The monomer–dimer gas on the stacked triangular lattice with two types of bond

The infinite stacked triangular lattice has a site at each integer (r₁,r₂,r₃). Sites that differ by (1,0,0) or (0,1,0) share a bond of type 1, and those that differ by (0,0,1) or (1,−1,0) share a bond of type 2. Dimers cover bonds, no two sharing a site, with activity 2z on type 1 and z on type 2, where z = 1. Bound the pressure p = lim (ln Z)/N per site.

Bounds are rounded outwards (lower ones down, upper ones up), and the gaps between them come from the printed numbers.

By Heilmann–Lieb the matching polynomial's roots are real, with squares x ≤ 4×11 = 44, as a path continues along bonds of total weight at most 11. So p is the mean of g(x) = ½ ln(1 + x), whose derivatives alternate in sign. By Godsil, ⟨xᵏ⟩ counts closed walks of length 2k on the tree of self-avoiding paths, each outward step weighted by its activity over z.

From any site, the paths of 1, 2, … steps weigh 12, 124, 1236, 12116, 118060, and the closed walks of 2, 4, … steps 12, 12² + 4×2×10 + 4×11 = 268, 12³ + 2×12×124 + 4×2×10² + 4×11² + 1236 = 7224, then 213604 and 6675112.
With two rings of 3 bonds per cell, of total weight 8, the mean first departs from that on the tree of all non-reversing paths at k = 3: 7272 − 6×8 = 7224.

For k = 0, 1, …, the moments mₖ = ⟨xᵏ⟩ begin 1, 12, 268, 7224, 213604, 6675112, 216427888, 7204580752. The means of (44 − x)xᵏ begin 32, 260, 4568, 104252, 2723464, 77277040.

A Gauss, Radau or Lobatto rule replaces the spectrum by a few weighted nodes with the same moments up to order K, fixing none, one or both ends of x's range as nodes. The others are the roots of a polynomial that is orthogonal under the weight which vanishes at those ends. The rule integrates a Hermite interpolant of g, whose remainder has one sign, so rules with a node at 0 give lower bounds and the others upper bounds.
K = 1: Lobatto gives (8/11) g(0) + (3/11) g(44), so p ≥ 0.519.
   Gauss gives g(12), so p ≤ 1.283.
K = 2: Radau gives (31/67) g(0) + (36/67) g(67/3), so p ≥ 0.846.
   Radau gives (256/287) g(65/8) + (31/287) g(44) ≈ 0.986 + 0.206, so p ≤ 1.192.
K = 3: Lobatto gives 0.3909 g(0) + 0.5599 g(1142/65) + 0.04916 g(44) ≈ 0 + 0.8179 + 0.0936, so p ≥ 0.911.
   Gauss, from the roots of 31x² − 1002x + 3716, gives 0.6750 g(4.274) + 0.32497 g(28.049) ≈ 0.5612 + 0.5474, so p ≤ 1.109.
K = 4: Radau, from the roots of 929x² − 39201x + 316231, gives 0.2998 g(0) + 0.48565 g(10.864) + 0.21459 g(31.33) ≈ 0 + 0.6006 + 0.3730, so p ≥ 0.973.
   Radau, from the roots of 1637x² − 44758x + 129977, gives 0.6034 g(3.303) + 0.3728 g(24.04) + 0.02376 g(44) ≈ 0.4403 + 0.6003 + 0.0452, so p ≤ 1.086.
K = 5: Lobatto, from the roots of 389931x² − 14492344x + 98269003, gives 0.2678 g(0) + 0.4589 g(8.923) + 0.26146 g(28.243) + 0.01183 g(44) ≈ 0 + 0.5266 + 0.4413 + 0.0225, so p ≥ 0.990.
   Gauss, from the roots of 94791x³ − 4935412x² + 62505135x − 112141388, gives 0.491797 g(2.1413) + 0.357567 g(16.56) + 0.150636 g(33.37) ≈ 0.2815 + 0.5123 + 0.2664, so p ≤ 1.061.

Gaps are relative to the last row's midpoint, p ≈ 1.03.
K | p ≥ | p ≤ | gap/p
6 | 1.009 | 1.053 | 4.3%
7 | 1.014 | 1.043 | 2.8%
8 | 1.021 | 1.040 | 1.8%
9 | 1.023 | 1.036 | 1.3%
These rules and 9 exact moments took 1 s. The Mayer series begins 6 − 67 + 1204 − 53401/2 ≈ −25558, with growing terms. At K = 8, knowing only x ≤ 88 gives p ≤ 1.042, and having no ceiling p ≤ 1.043, which multiply the gap by 1.1 and 1.2.

The covered share of the sites is ρ = ⟨zx/(1 + zx)⟩. Its derivatives in x alternate too, and the rules without the top node are Padé approximants. These are the first few.
ρ ≤ 12z/(1 + 12z) ≤ 0.9231
ρ ≥ 36z/(3 + 67z) ≥ 0.5142
ρ ≤ (372z + 3716z²)/(31 + 1002z + 3716z²) ≤ 0.8609
ρ ≥ (11148z + 221440z²)/(929 + 39201z + 316231z²) ≥ 0.6526
ρ ≤ (1137492z + 33820956z² + 112141388z³)/(94791 + 4935412z + 62505135z² + 112141388z³) ≤ 0.8187
K = 9 gives 0.739 ≤ ρ ≤ 0.779. The Bethe approximation, which ignores rings, gives p ≈ 1.0322, and that is not excluded by the bounds.